Ten quantum particles joined as a tree with three leaves: bounds from springs

Ten distinguishable particles of mass 1 move in the two-dimensional continuum at zero total momentum. They are bonded along 1–2, 1–3, 2–7, 3–4, 3–6, 4–5, 7–8, 8–9, 9–10, and H = Σpᵢ²/2mᵢ + Σ_bonds v(r), with ħ = 1. Bound the ground-state energy E for v = −1/r and v = r.

Bounds are rounded outwards (lower ones down, upper ones up), and the constants in their formulas in the safe direction. Percentages come from the printed numbers.

If the kinetic energy is at least Σap², with each p conjugate to its bond, then E is at least the sum of the lowest levels e(a) of ap² + v. The naive split divides each particle's 1/2m equally among its bonds. Any springs kr²/2 on the bonds give a split that wastes nothing: if their ground state has ⟨r²⟩ = D on a bond, then a = kD²/2 and p = Σₗ⟨rₗ·r⟩pₗ/⟨r²⟩ (optimized Hall–Post). In the tables D, a and e are rounded down in turn, and sums count each bond of a row. For k = 1 the normal modes' z = ω² solve (z − 2)(z⁸ − 16z⁷ + 103z⁶ − 342z⁵ + 625z⁴ − 624z³ + 321z² − 74z + 5) = 0, and are 0.110, 0.462, 0.670, 1.24, 2, 2.40, 3.06, 3.71, 4.35, so Σω = ΣD ≈ 11.67.
bonds | naive a | D | a
1–2 | 1/4 + 1/4 = 1/2 | 1.274179 | 0.811766
1–3 | 1/4 + 1/6 = 5/12 | 1.242369 | 0.771740
2–7 | 1/4 + 1/4 = 1/2 | 1.278264 | 0.816979
3–4 | 1/6 + 1/4 = 5/12 | 1.257672 | 0.790869
3–6 | 1/6 + 1/2 = 2/3 | 1.325454 | 0.878414
4–5 | 1/4 + 1/2 = 3/4 | 1.355465 | 0.918642
7–8 | 1/4 + 1/4 = 1/2 | 1.282351 | 0.822212
8–9 | 1/4 + 1/4 = 1/2 | 1.293567 | 0.836657
9–10 | 1/4 + 1/2 = 3/4 | 1.358153 | 0.922289

For v = −1/r, scaling gives e(a) = −1/a. The best springs obey k ∝ 1/D^(3/2), solved by iteration (0.1 s) and rounded.
bond | naive e | e at k = 1 | tuned k | D | a | e
1–2 | −2.0000 | −1.2319 | 0.92 | 1.3271 | 0.8101 | −1.2345
1–3 | −2.4000 | −1.2958 | 1 | 1.2548 | 0.7872 | −1.2704
2–7 | −2.0000 | −1.2241 | 0.89 | 1.3545 | 0.8164 | −1.2249
3–4 | −2.4000 | −1.2645 | 0.93 | 1.3172 | 0.8067 | −1.2397
3–6 | −1.5000 | −1.1385 | 0.75 | 1.5179 | 0.8640 | −1.1575
4–5 | −1.3334 | −1.0886 | 0.66 | 1.6531 | 0.9018 | −1.1089
7–8 | −2.0000 | −1.2163 | 0.87 | 1.3765 | 0.8242 | −1.2133
8–9 | −2.0000 | −1.1953 | 0.82 | 1.4334 | 0.8424 | −1.1871
9–10 | −1.3334 | −1.0843 | 0.64 | 1.6868 | 0.9104 | −1.0985
Summing over bonds gives E ≥ −16.9668 (naive), −10.7393 (k = 1) and −10.7348 (tuned k). Parabolas α + 0.257 kr²/2 that touch v lie above it, so envelope theory gives Σα + Σω ≤ −8.0511 + 10.5886 × √0.257, and E ≤ −2.6831. A Gaussian with variances sD has ⟨H⟩ ≤ 2.6472/s − 9.4477/√s, so E ≤ −8.4295 at s = 0.314. Write it as exp(−ρ²/4s). Any function of this hyperradius ρ sees at most −0.58827∇² − 38.385/ρ in 18 dimensions, the operator that reproduces those terms, so E ≤ −8.6665. On a tree, a product of two-body ground states has no cross terms, so E ≤ 9 e(1) ≤ −9.0000.
Thus −10.7348 ≤ E ≤ −9.0000. Relative to the best upper bound, the three splits fall short by 89%, 19% and 19%, and the envelope misses by 70%. Tuning the springs closes under 1% of the gap left at k = 1.

For v = r, scaling gives e(a) ≥ 1.73721 a^(1/3). The best springs obey k ∝ 1/√D, solved by iteration (0.1 s) and rounded.
bond | naive e | e at k = 1 | tuned k | D | a | e
1–2 | 1.378 | 1.62055 | 0.98 | 1.286339 | 0.810787 | 1.61989
1–3 | 1.297 | 1.59346 | 1 | 1.244501 | 0.774391 | 1.59528
2–7 | 1.378 | 1.62401 | 0.98 | 1.291207 | 0.816935 | 1.62398
3–4 | 1.297 | 1.60652 | 0.99 | 1.265689 | 0.792974 | 1.60794
3–6 | 1.517 | 1.66373 | 0.96 | 1.351249 | 0.876419 | 1.66247
4–5 | 1.578 | 1.68875 | 0.95 | 1.389229 | 0.916729 | 1.68758
7–8 | 1.378 | 1.62747 | 0.98 | 1.295812 | 0.822773 | 1.62784
8–9 | 1.378 | 1.63694 | 0.97 | 1.313918 | 0.837294 | 1.63736
9–10 | 1.578 | 1.69099 | 0.94 | 1.399738 | 0.920855 | 1.69011
Summing over bonds gives E ≥ 12.779 (naive), 14.75242 (k = 1) and 14.75245 (tuned k). Parabolas α + 0.866 kr²/2 that touch v lie above it, so envelope theory gives Σα + Σω ≤ 5.347 + 11.501 × √0.866, and E ≤ 16.050. A Gaussian with variances sD has ⟨H⟩ ≤ 2.87517/s + 12.9341 √s, so E ≤ 14.808 at s = 0.583. Functions of its hyperradius see at most −0.638927∇² + 3.09122 ρ in 18 dimensions, so E ≤ 14.799. On a tree, a product of two-body ground states has no cross terms, so E ≤ 9 e(1) ≤ 15.635, as e(1) ≤ 1.73722.
Thus 14.75245 ≤ E ≤ 14.799. Relative to the best upper bound, the three splits fall short by 14%, 0.31% and 0.31%, and the envelope misses by 8.5%. Tuning the springs closes under 1% of the gap left at k = 1.